A donor in a prolate valley and a magnetic field

The masses along x, y and z are 1, 1 and 5. In effective atomic units H = ½(p_x + A_x)² + ½(p_y + A_y)² + 0.1p_z² − 1/r, with A = 0.25(−y, x, 0) for a field B = 0.5. Enclose E, the lowest level with L_z = m = −1 and even parity under z → −z, in the 3D continuum.

Bounds are rounded outwards (lower ones down, upper ones up), and each ε up to which W ≥ 0 is proved is rounded down. Gaps and percentages come from the printed numbers.

Without the attraction the spectrum starts at E₀ = 0.25, the lowest Landau level.

Lowering every inverse mass to 0.2 and dropping the harmonic term leaves a Coulomb level with n = 2, so E ≥ −1/(2·0.2·2²) − 0.25 ≥ −0.8750. The kinetic energy contains 0.1(p_x² + p_y² + p_z²) and 0.4(p_x² + p_y²). Each can take part of the charge, as a Coulomb problem in 3 and 2 dimensions with n ≥ 2 and 3/2. Shares in the ratio 0.8 : 1.8 give E ≥ −1/5.2 − 0.25 ≥ −0.4424. From above, the trial function r e^(−λr) with nℓ = 2p has ⟨H⟩ = 0.42λ² − 0.5λ − 0.25 + 0.1875/λ², and λ = 1 gives E ≤ −0.1425.

To prove E ≥ ε, show that H − ε has no negative eigenvalue. For a share t of the kinetic energy, write H − ε = [t(p² + λ²)/2 − 1/r] + W. The bracket is diagonal in the Sturmians, which are Coulomb functions with the common exponent λ and ⟨1/r⟩ = 1. Its entries are tλn − 1, with n = radial nodes + ℓ + 1, so only the first few are negative. W is a sum of squares ‖Xψ‖². Projecting each Xψ on a few Sturmians can only lower it, and leaves a finite matrix (Bazley–Fox).

Take t = 0.2, λ = 1.85 and ε = −0.1923, so that W = 0.4|p_x − ip_y − 0.25i(x − iy)|² + 0.00625(x² + y²) + 0.00005 in this sector, where |X|² means X†X. Drop the last term, which is positive. Let c₁ to c₈ be ψ's coefficients on (nℓ) = 2p, 3p, 4p, 4f, 5p, 5f, 6p, 6f. The bracket is nonnegative on all others, and on these it gives
  −0.26c₁² + 0.11c₂² + 0.48c₃² + 0.48c₄² + 0.85c₅² + 0.85c₆² + 1.22c₇² + 1.22c₈².
Projected on n ≤ 4, the term in |p_x − ip_y − 0.25i(x − iy)|² adds
  0.7426(c₁ + 0.7649c₂ − 0.3276c₃ + 0.5498c₄ − 0.3992c₅ + 0.2500c₆ + 0.04922c₇ − 0.03222c₈)²
  + 0.3750(c₂ + 0.9990c₃ − 0.2649c₄ − 1.343c₅ + 0.8757c₆ + 0.1431c₇ − 0.09367c₈)².
The term in x² + y² adds
  0.01185(c₁ − (3/2)c₂ + (3√10/10)c₃ − (2√15/15)c₄ − (√5/10)c₅ + (√30/30)c₆)²
  + 0.02073(c₂ − (3√10/5)c₃ + (8√15/105)c₄ + (3√5/5)c₅ − 0.5738c₆ − (2√35/35)c₇ + (2√15/35)c₈)²
  + 0.01086(c₃ − (25√2/22)c₅ + (2√14/11)c₇)²
  + 0.01241(c₄ − (29√2/44)c₆ + (3/11)c₈)²
  + 0.001570(c₅ − (2√7/7)c₇)²
  + 0.007269(c₆ − (√2/3)c₈)².
The sum has the diagonal 0.494, 0.967, 1.03, 0.748, 1.71, 1.21, 1.24, 1.23. Eliminating c₈ down to c₁ gives the pivots 1.23, 1.24, 1.20, 1.47, 0.748, 0.789, 0.560, 0.030. With no negative pivots, E ≥ −0.1923.

Now every square is projected on n ≤ N + 1. The upper bound is Rayleigh–Ritz's on n ≤ N, with its own λ, and both are checked in interval arithmetic.
N | functions | λ | t | lower | upper | gap/binding | seconds, given λ
2 | 1 | 1.9 | 0.19 | −0.190 | −0.142 | 0.11 | 0.05
3 | 2 | 1.8 | 0.19 | −0.1814 | −0.157 | 0.058 | 0.05
4 | 4 | 2.1 | 0.15 | −0.1729 | −0.1687 | 0.010 | 0.06
6 | 9 | 2.5 | 0.11 | −0.17169 | −0.17124 | 0.0011 | 0.06
8 | 16 | 3 | 0.084 | −0.171576 | −0.171537 | 9.3e-5 | 0.07
11 | 30 | 3 | 0.084 | −0.1715632 | −0.1715597 | 8.3e-6 | 0.07
15 | 56 | 4 | 0.049 | −0.17156095 | −0.17156071 | 5.7e-7 | 0.1
The binding energy obeys 0.42156071 ≤ E₀ − E ≤ 0.42156095, and relative gaps use its lower end. The earlier lower bounds fall short of the best upper one by 167% (heaviest mass), 64% (split charge) and 4.9% (the worked projection).

At N = 8 and ε = −0.171576, W = 0.458|p_x − ip_y − 0.25i(x − iy)|² + 0.002625(x² + y²) + 0.058p_z² + 0.001576. Without the term in |p_x − ip_y − 0.25i(x − iy)|², the bound is −1.03; without x² + y², the bound is −0.186; without p_z², the bound is −0.201.

Keeping only the lowest angular momenta (up to max ℓ + 1 in the projections), at N = 8 and the same λ, with t searched afresh:
max ℓ | its weight in ψ at N = 15 (uncertified) | lower | upper
1 | 0.9648 | −0.191 | −0.161
3 | 0.0335 | −0.17221 | −0.1704
5 | 0.0016 | −0.171610 | −0.17145

At N = 8 and λ = 3, a small t leaves more Sturmians with tλn < 1, and a large t makes W ≥ 0 fail sooner:
t | 1/(tλ) | W ≥ 0 is proved up to ε = | lower
0.008 | 41.7 | 0.2100 | none found
0.02 | 16.7 | 0.1500 | none found
0.05 | 6.67 | 0.0000 | −0.171603
0.084 | 3.97 | −0.1700 | −0.171576
0.14 | 2.38 | −0.4500 | −0.451

The best Ritz function's moments (uncertified), with the first trial's in brackets, are ⟨1/r⟩ ≈ 0.513 (0.500), ⟨x² + y²⟩ ≈ 5.36 (6.00), ⟨z²⟩ ≈ 0.720 (1.50), ⟨p_x² + p_y²⟩ ≈ 0.774 (0.800) and ⟨p_z²⟩ ≈ 0.369 (0.200).

Other levels, bounded the same way:
sector | level | lower | upper | level − E ≥ | ≤
m = 0, even in z | 1 | −0.75831 | −0.75830 | −0.58675 | −0.58673
m = 0, odd in z | 1 | −0.20765 | −0.20762 | −0.03609 | −0.03605
m = −1, odd in z | 1 | −0.03715 | −0.03714 | 0.13441 | 0.13443

The sector's lowest level of H + gp_z² is concave in g, and its slope is the mean ⟨p_z²⟩. So the chords between lower bounds at ±g and E ≤ −0.17156071 enclose that mean.
g | lower at g | lower at −g | mean ≥ | ≤
0.03 | −0.16154646 | −0.18409722 | 0.333 | 0.418
0.003 | −0.17046661 | −0.17267968 | 0.3647 | 0.3730
0.0003 | −0.17145044 | −0.17167171 | 0.3675 | 0.3700